Bounds from concavity in the t–J model on a chain with four-rings and four sites per cell at n = 1/4

Spin-½ electrons move on an infinite one-dimensional lattice with sites A, B, C and D in each cell, and the operators c are projected so that no site is doubly occupied. Each cell's bonds, with the far end's cell offset in brackets, are of four types:
  α: A–D, B–D
  β: C–D
  γ: A–A(1), B–B(1)
  δ: D–D(1)
Coordination numbers are 3 for A and B, 1 for C, and 5 for D.

  H = Σ_bonds [−t T_ij + J(S_i·S_j − (1/4) n_i n_j)],

with T_ij = Σ_σ (c†_iσ c_jσ + h.c.), n_i = n_i↑ + n_i↓ and S_i the spin at i. Here t = 1 and J = 0.4. There are n = 1/4 electrons per site, or 1 per cell, and e is the ground-state energy per site. What do energy bounds at other values of J prove about w = ⟨∂H/∂J⟩ per site, in any ground state at J = 0.4?

Bounds on e and w are rounded outwards (lower ones down, upper ones up). Gaps come from the printed numbers.

Here w = 0.5⟨S_i·S_j on α bonds⟩ − 0.125⟨n_i n_j on α bonds⟩ + 0.25⟨S_i·S_j on β bonds⟩ − 0.0625⟨n_i n_j on β bonds⟩ + 0.5⟨S_i·S_j on γ bonds⟩ − 0.125⟨n_i n_j on γ bonds⟩ + 0.25⟨S_i·S_j on δ bonds⟩ − 0.0625⟨n_i n_j on δ bonds⟩, averaged over equivalent terms. The ground state at J = 0.4 is a trial state at any other J, so e(J) ≤ e(0.4) + (J − 0.4)w. A lower bound at a larger J therefore limits w from below, and one at a smaller J from above.

Lower bounds come from Anderson's argument. In a symmetry-averaged state equivalent terms have equal means, so one cell of H − μ Σ n_i has the same mean as any cluster operator h with the same total coefficient for each type of term. That mean is at least the lowest level of h over all particle numbers. The equivalent sites are A ~ B. The coefficients are optimized on the sites A0 C0 D0 A1 D1, and then on A0 B0 D0 A1 B1 C1 D1 A2 B2 D2, there with T_ij and S_i·S_j allowed on further pairs, in 3 s a point. Sites are named by position, so B1 is site B of cell 1. Upper bounds are from matrix-product states of bond dimension up to 56. The gap between the two is given relative to the energy that the upper bound gains over uncorrelated sites, filled at random.

At J = 0.4, with sites numbered from 1 as listed, the coefficients on five sites, at μ = −2.04, round to
  h = −1.69 T_13 − 0.31 T_45 − T_23 − 2 T_14 − T_35 + 1.04 S_1·S_3 − 0.24 S_4·S_5 + 0.4 S_2·S_3 + 0.8 S_1·S_4 + 0.4 S_3·S_5 − 0.95 n_1 n_3 + 0.75 n_4 n_5 − 0.1 n_2 n_3 − 0.2 n_1 n_4 − 0.1 n_3 n_5 + 2.81 n_1 + 1.27 n_4 + 2.04 n_2 + 1.77 n_3 + 0.27 n_5.
With 0, 1, 2, … electrons the lowest levels are about 0.00, −1.055, −1.052, 0.37, 2.74, 6.40. The proved minimum gives e ≥ [−1.0553 − 2.04]/4 ≥ −0.774.

At J = 0.8, the coefficients on five sites, at μ = −2.35, round to
  h = −1.89 T_13 − 0.11 T_45 − T_23 − 2 T_14 − T_35 + 1.66 S_1·S_3 − 0.06 S_4·S_5 + 0.8 S_2·S_3 + 1.6 S_1·S_4 + 0.8 S_3·S_5 − 1.35 n_1 n_3 + 0.95 n_4 n_5 − 0.2 n_2 n_3 − 0.4 n_1 n_4 − 0.2 n_3 n_5 + 3.42 n_1 + 1.28 n_4 + 2.35 n_2 + 2.05 n_3 + 0.3 n_5.
The levels are about 0.00, −0.830, −0.827, 0.51, 2.87, 5.96. The proved minimum gives e ≥ [−0.8302 − 2.35]/4 ≥ −0.796. A separate certificate, not shown, has less rounded coefficients, and its own minimum over all particle numbers gives −0.795.

The table's other lower bounds, including all those on 10 sites, come from separate certificates that are not shown. Unless stated otherwise, what follows uses the better lower bound in each row.
J | lower bound, 5 sites | lower bound, 10 sites | upper bound | uncorrelated sites | gap
0 | −0.756 | −0.665 | – | – | –
0.1 | −0.760 | −0.669 | – | – | –
0.2 | −0.765 | −0.674 | −0.607 | −0.005 | 11%
0.3 | −0.769 | −0.678 | – | – | –
0.4 | −0.774 | −0.683 | −0.617 | −0.009 | 11%
0.6 | −0.784 | −0.692 | – | – | –
0.8 | −0.795 | −0.702 | −0.639 | −0.019 | 10%
1.2 | −0.820 | −0.724 | – | – | –
1.6 | −0.848 | −0.747 | – | – | –

The chords from J = 0.4 are:
  to 0: w ≤ (−0.617 + 0.665)/0.4 ≤ 0.120
  to 0.1: w ≤ (−0.617 + 0.669)/0.3 ≤ 0.174
  to 0.2: w ≤ (−0.617 + 0.674)/0.2 ≤ 0.285
  to 0.3: w ≤ (−0.617 + 0.678)/0.1 ≤ 0.610
  to 0.6: w ≥ (−0.692 + 0.617)/0.2 ≥ −0.375
  to 0.8: w ≥ (−0.702 + 0.617)/0.4 ≥ −0.213
  to 1.2: w ≥ (−0.724 + 0.617)/0.8 ≥ −0.134
  to 1.6: w ≥ (−0.747 + 0.617)/1.2 ≥ −0.109
So −0.109 ≤ w ≤ 0.120, from J = 1.6 and 0. The trial state has −0.051 (uncertified). With five sites the range is −0.193 to 0.348. The short chord to 0.6 is not the best, and over so small a step the gap 0.066 amounts to 0.33 in w.

At J = 0.2 the best chords go to 1.6 and 0: w ≥ (−0.747 + 0.607)/1.4 ≥ −0.100 and w ≤ (−0.607 + 0.665)/0.2 ≤ 0.290, against −0.048 in the trial state.
At J = 0.8 the best chords go to 1.6 and 0: w ≥ (−0.747 + 0.639)/0.8 ≥ −0.135 and w ≤ (−0.639 + 0.665)/0.8 ≤ 0.033, against −0.057 in the trial state.
These two ranges overlap, so they do not prove that w changes at all. Concavity also fills in the table: e(0.5) is at least the average of −0.683 and −0.692, so at least −0.688, and at most −0.617 + 0.1 × (0.120) ≤ −0.605.